Sums of squares for the XYZ chain

Each site n ∈ ℤ has a spin ½, with Pauli matrices Xₙ, Yₙ, Zₙ, and

H = Σₙ [XₙXₙ₊₁ + 0.25 YₙYₙ₊₁ − 0.5 ZₙZₙ₊₁].

Bound the ground-state energy per site, e, by writing H as a constant plus squares.

Bounds are rounded outwards (lower ones down, upper ones up), but values after ≈ are rounded to the nearest. Gaps come from the printed numbers.

Term by term, e ≥ −1.75. Anticommuting terms do better: (X₁X₂ − 0.5Z₂Z₃)² = 1.25, which leaves 0.25Y₁Y₂, so e ≥ −√1.25 − 0.25 ≥ −1.369.

A square A†A has a nonnegative mean, and a Pauli string's lies in [−1, 1]. Write ≃ for equality once summed over translates.
A = 10 + 10X₁X₂ + 3Y₂Y₃ − 6Z₂Z₃ has A†A = 245 + 200X₁X₂ + 36X₂X₃ + 60Y₂Y₃ − 120Z₂Z₃ ≃ 245 + 236X₁X₂ + 60Y₁Y₂ − 120Z₁Z₂.
The summand of H is then ≃ (1/240) A†A − 49/48 + (1/60) X₁X₂, so e ≥ −49/48 − 1/60 = −83/80 ≈ −1.0375.

Matrix-product states of bond dimension χ give e ≤ −1.01670 (χ = 2) and −1.01679 (χ = 4 to 32). The best product state found has −1.00000, which puts the correlation energy at about 0.01679. Gaps to −1.01679 below are fractions of that.

A semidefinite program finds the best squares built from all strings, of limited length, in a window of sites, with leftover terms of H bounded by their size:

most factors | most sites spanned | window | strings | e ≥ | gap | time
1 | 1 | 4 | 13 | −1.75 | 44× | 0.02 s
1 | 1 | 12 | 37 | −1.75 | 44× | 0.02 s
2 | 2 | 4 | 40 | −1.035 | 108% | 0.02 s
2 | 2 | 10 | 112 | −1.0242 | 44% | 0.07 s
2 | 3 | 6 | 100 | −1.0230 | 37% | 0.07 s
3 | 3 | 4 | 112 | −1.035 | 108% | 0.05 s
3 | 3 | 6 | 208 | −1.0193 | 15% | 0.2 s
2 | 3 | 10 | 184 | −1.0215 | 28% | 0.2 s
3 | 3 | 8 | 304 | −1.01724 | 2.7% | 0.8 s
3 | 3 | 12 | 496 | −1.01698 | 1.1% | 5 s
3 | 4 | 6 | 397 | −1.0193 | 15% | 0.5 s
4 | 4 | 6 | 640 | −1.0193 | 15% | 2 s

So −1.01698 ≤ e ≤ −1.01679. The lower bound comes from the row (3, 3, 12), by a separate certificate that is not printed.

uncertified mean | best row's optimum | trial state
XₙXₙ₊₁ | −0.980 | −0.981
YₙYₙ₊₁ | 0.133 | 0.130
ZₙZₙ₊₁ | 0.141 | 0.137